Quantum free energy of scalar vibrations on a three-dimensional net with coordination 4, 5 and 6 at T = 1/4

The infinite net has sites A, B, C and D in each cell (r₁,r₂,r₃). The bonds are A–B, A–B(1,0,0), A–B(1,1,0), A–D(0,0,−1), A–D(0,1,−1), B–C, B–C(−1,0,0), B–C(0,1,0), C–D, C–D(0,−1,0) and their translates, where a bare letter means cell 0. Each site has one displacement u, with mass 1 on A, C, D and 2 on B. Bonds have energy ½κ(u − u′)², with κ = 1 on every bond. With ħ and Boltzmann's constant 1, bound W, the excess of the quantum over the classical free energy per mode.

Bounds are rounded outwards (lower ones down, upper ones up), and the gaps between them come from the printed numbers.

W is the mean of g = T ln(sinh y/y), y = 2√x, over the eigenvalues x = ω² of D, the matrix of force constants with each row divided by the mass of its site. As a sum of T ln(1 + x/ν²) over Matsubara frequencies ν, g(x) has derivatives of alternating sign. The absolute entries of D map the site weights (2, 1, 2, 2) to (17, 9, 17, 16), at most 9 times as much, so x ≤ 9.

Each of the two sites A and C has three springs to mass 2 and two springs to mass 1, so Dᵢᵢ = 5 and (D²)ᵢᵢ = 5² + 3×1/2 + 2×1 = 57/2.
Site B has six springs to mass 1, so Dᵢᵢ = 3 and (D²)ᵢᵢ = 3² + 6×1/2 = 12.
Site D has four springs to mass 1, so Dᵢᵢ = 4 and (D²)ᵢᵢ = 4² + 4×1 = 20.

For k = 0, 1, …, the moments mₖ = ⟨xᵏ⟩ begin 1, 17/4, 89/4, 521/4, 3261/4, 21337/4, 144173/4, 998707/4. The means of (9 − x)xᵏ begin 19/4, 16, 70, 357, 2003, 11965.

A Gauss, Radau or Lobatto rule replaces the spectrum by a few weighted nodes with the same moments up to order K, fixing none, one or both ends of x's range as nodes. The others are the roots of a polynomial that is orthogonal under the weight which vanishes at those ends. The rule integrates a Hermite interpolant of g, whose remainder has one sign, so rules with a node at 0 give lower bounds and the others upper bounds.
K = 1: Lobatto gives (19/36) g(0) + (17/36) g(9), so W ≥ 0.414.
   Gauss gives g(17/4), so W ≤ 0.504.
K = 2: Radau gives (67/356) g(0) + (289/356) g(89/17), so W ≥ 0.479.
   Radau gives (361/428) g(64/19) + (67/428) g(9) ≈ 0.354 + 0.138, so W ≤ 0.492.
K = 3: Lobatto gives (17/140) g(0) + 0.79073 g(35/8) + (13/148) g(9) ≈ 0 + 0.40699 + 0.07719, so W ≥ 0.4841.
   Gauss, from the roots of 67x² − 571x + 936, gives 0.5027 g(2.215) + 0.49726 g(6.3076) ≈ 0.1496 + 0.3376, so W ≤ 0.4872.
K = 4: Radau, from the roots of 234x² − 2267x + 4697, gives 0.0572174 g(0) + 0.557414 g(3.00232) + 0.385369 g(6.68572) ≈ 0 + 0.21300 + 0.27313, so W ≥ 0.48613.
   Radau, from the roots of 306x² − 2303x + 3248, gives 0.40347 g(1.8799) + 0.559754 g(5.64624) + 0.03678 g(9) ≈ 0.10451 + 0.34992 + 0.03232, so W ≤ 0.48675.
K = 5: Lobatto, from the roots of 812x² − 7058x + 12761, gives 0.03941 g(0) + 0.4768 g(2.565) + 0.46188 g(6.1273) + 0.021886 g(9) ≈ 0 + 0.16023 + 0.30691 + 0.01923, so W ≥ 0.48637.
   Gauss, from the roots of 1075x³ − 13801x² + 50438x − 47308, gives 0.26648 g(1.4449) + 0.477793 g(4.28433) + 0.25573 g(7.1089) ≈ 0.05500 + 0.24197 + 0.18959, so W ≤ 0.48656.
K = 6: Radau, from the roots of 11827x³ − 170605x² + 736740x − 897206, gives 0.02403 g(0) + 0.3613933 g(2.060605) + 0.43137729 g(4.9968897) + 0.1832042 g(7.367550) ≈ 0 + 0.1011859 + 0.2458755 + 0.1394088, so W ≥ 0.486470.
   Radau, from the roots of 953x³ − 10943x² + 34992x − 28228, gives 0.2024553 g(1.227592) + 0.4384278 g(3.656807) + 0.3471816 g(6.598287) + 0.0119353 g(9) ≈ 0.0361965 + 0.1961405 + 0.2436948 + 0.0104884, so W ≤ 0.486521.

Gaps are relative to the last row's midpoint, W ≈ 0.486, and K = 9 is skipped.
K | W ≥ | W ≤ | gap/W
6 | 0.486470 | 0.486521 | 0.010%
7 | 0.486485 | 0.486502 | 0.0035%
8 | 0.4864942 | 0.4864985 | 0.00088%
10 | 0.48649632 | 0.48649677 | 9.3×10⁻⁵%
These rules and 16 exact moments took 0.2 s. The Wigner–Kirkwood series begins 17/24 − 89/180 + 2084/2835 − 2174/1575 ≈ −0.4313, with growing terms from the second on. Over a range of T, K = 8 gives:
T | W ≥ | W ≤
1 | 0.170001 | 0.170002
1/2 | 0.308208 | 0.308209
1/4 | 0.486494 | 0.486499
1/8 | 0.65421 | 0.65435
1/16 | 0.78062 | 0.78119

Doubling the mass of every B changes the moments to 1, 31/8, 317/16, 3637/32, 44273/64, …, and K = 10 then gives 0.44672380 ≤ W′ ≤ 0.44672421. The reduced isotopic partition-function ratio r per B has ln r = 4(W − W′)/T, so 0.636353 ≤ ln r ≤ 0.636368, where Bigeleisen and Mayer's first-order formula gives 1.00.